Partition function of an Ising spin glass on a small-world ring

Spins σ = ±1 on sites a to h have H = −ΣJσσ′ over 12 bonds.
J = 1: ab, ah, bc, de, fh
J = −1: ad, af, cd, dh, ef, fg, gh
Bound ln Z at kT = 2.

Bounds are rounded outwards (lower ones down, upper ones up), and the gaps between them come from the printed numbers.

As a trial state, keep only the tree ad, bc, cd, de, dh, fh, gh. Correlations multiply along it, with t = tanh(1/2) = 0.4621, so the other bonds' J⟨σσ⟩ are: ab via dc, t³; af via dh, −t³; ah via d, t²; ef via dh, t³; fg via h, t². Gibbs–Bogoliubov adds (2t² + t³)/T to 8 ln 2 + 7 ln cosh(1/2), so ln Z ≥ 6.648. Retuning the tree's correlations gives 6.780, with gh moving most, to −0.69.

If a random tree contains each bond with probability ρ, then H is the mean of tree models with couplings J/ρ, and convexity bounds ln Z from above. With the two trees
ab, af, ah, bc, de, dh, fg
ad, bc, cd, de, ef, fh, gh
equally likely, ln Z ≤ 8 ln 2 + 5 ln cosh(1) + 2 ln cosh(1/2) ≤ 7.955. Over all 216 spanning trees, ρ is the effective resistance: 23/54 on fh; 11/24 on ad, ah; 107/216 on af; 1/2 on dh; 131/216 on fg, gh; 35/54 on de, ef; 155/216 on ab, bc, cd. That gives 7.897.

Any n sites can hold Σρ ≤ n − 1, and within that limit the best ρ evens out |J|/ρ. Taking the densest part each time, and then contracting it, gives the bonds among a, d, e, f, g, h, with Σ|J| = 9 for five tree bonds; then ab, bc, cd, with Σ|J| = 3 for two tree bonds. So ln Z ≤ 8 ln 2 + 5 ln cosh(9/10) + 2 ln cosh(3/4) ≤ 7.861, whatever the signs.

Splitting Z by the relative signs of some spins merges them into one, which feels the sum of their fields. Each line bounds one branch's ln Z with its own best ρ, after any constant ΣJσσ′/T among the merged spins.
a = h: field b − 2d − g; 1/2 + 7 ln 2 + ln cosh(1) + 2 ln cosh(3/4) + 3 ln cosh(2/3) ≤ 6.925
a = −h: field b − 2f + g; −1/2 + 7 ln 2 + 2 ln cosh(1) + 4 ln cosh(5/8) ≤ 5.955
a = h = c: field 2b − 3d − g; 1/2 + 6 ln 2 + ln cosh(3/2) + ln cosh(1) + 3 ln cosh(2/3) ≤ 6.571
a = h = −c: field −d − g; 1/2 + 6 ln 2 + 4 ln cosh(5/8) ≤ 5.395
a = −h = c: field 2b − d − 2f + g; −1/2 + 6 ln 2 + 3 ln cosh(1) + 2 ln cosh(3/4) ≤ 5.477
a = −h = −c: field d − 2f + g; −1/2 + 6 ln 2 + 2 ln cosh(1) + 2 ln cosh(3/4) ≤ 5.043
a = h = c = e: field 2b − 2d − f − g; 1/2 + 5 ln 2 + 2 ln cosh(1) + 2 ln cosh(3/4) ≤ 5.3499
a = h = c = −e: field 2b − 4d + f − g; 1/2 + 5 ln 2 + ln cosh(2) + ln cosh(1) + 2 ln cosh(3/4) ≤ 6.2411
a = h = −c = e: field −f − g; 1/2 + 5 ln 2 + 2 ln cosh(3/4) ≤ 4.4823
a = h = −c = −e: field −2d + f − g; 1/2 + 5 ln 2 + ln cosh(1) + 2 ln cosh(3/4) ≤ 4.9161
a = −h = c = e: field 2b − 3f + g; −1/2 + 5 ln 2 + ln cosh(3/2) + 2 ln cosh(1) ≤ 4.6888
a = −h = c = −e: field 2b − 2d − f + g; −1/2 + 5 ln 2 + 2 ln cosh(1) + 2 ln cosh(3/4) ≤ 4.3499
a = −h = −c = e: field 2d − 3f + g; −1/2 + 5 ln 2 + ln cosh(3/2) + 2 ln cosh(1) ≤ 4.6888
a = −h = −c = −e: field −f + g; −1/2 + 5 ln 2 + 2 ln cosh(3/4) ≤ 3.4823
The table sums Z over these branches and those of further splits, giving each its own retuned tree for the lower bound. The spins are picked greedily for the upper bound, in an untimed search. Gaps are relative to ln Z − 8 ln 2, which by enumeration is 1.510.
spins merged | ln Z ≥ | ln Z ≤ | gap | time
ah | 6.890 | 7.247 | 24% | 0.07 s
ahc | 6.951 | 7.192 | 16% | 0.09 s
ahce | 7.004 | 7.152 | 9.8% | 0.1 s
ahcef | 7.054 | 7.055 | 0.066% | 0.02 s

Of three rings of 3 bonds, afh is frustrated; of five rings of 4 bonds, adef, adhf and afgh are frustrated. Enumeration gives the levels −10 (×2), −6 (×28), −2 (×96), 2 (×100), … and ln Z = 7.055. Bethe's choice ρ = 1 gives 6.987, which the bounds already show to be too low. At other temperatures, without branching, ln Z is bounded as follows.
T | tree ≥ | exact | reweighted ≤
8 | 5.60 | 5.64 | 5.71
4 | 5.80 | 5.93 | 6.18
1 | 10.82 | 10.93 | 12.93
1/2 | 20.69 | 20.70 | 24.71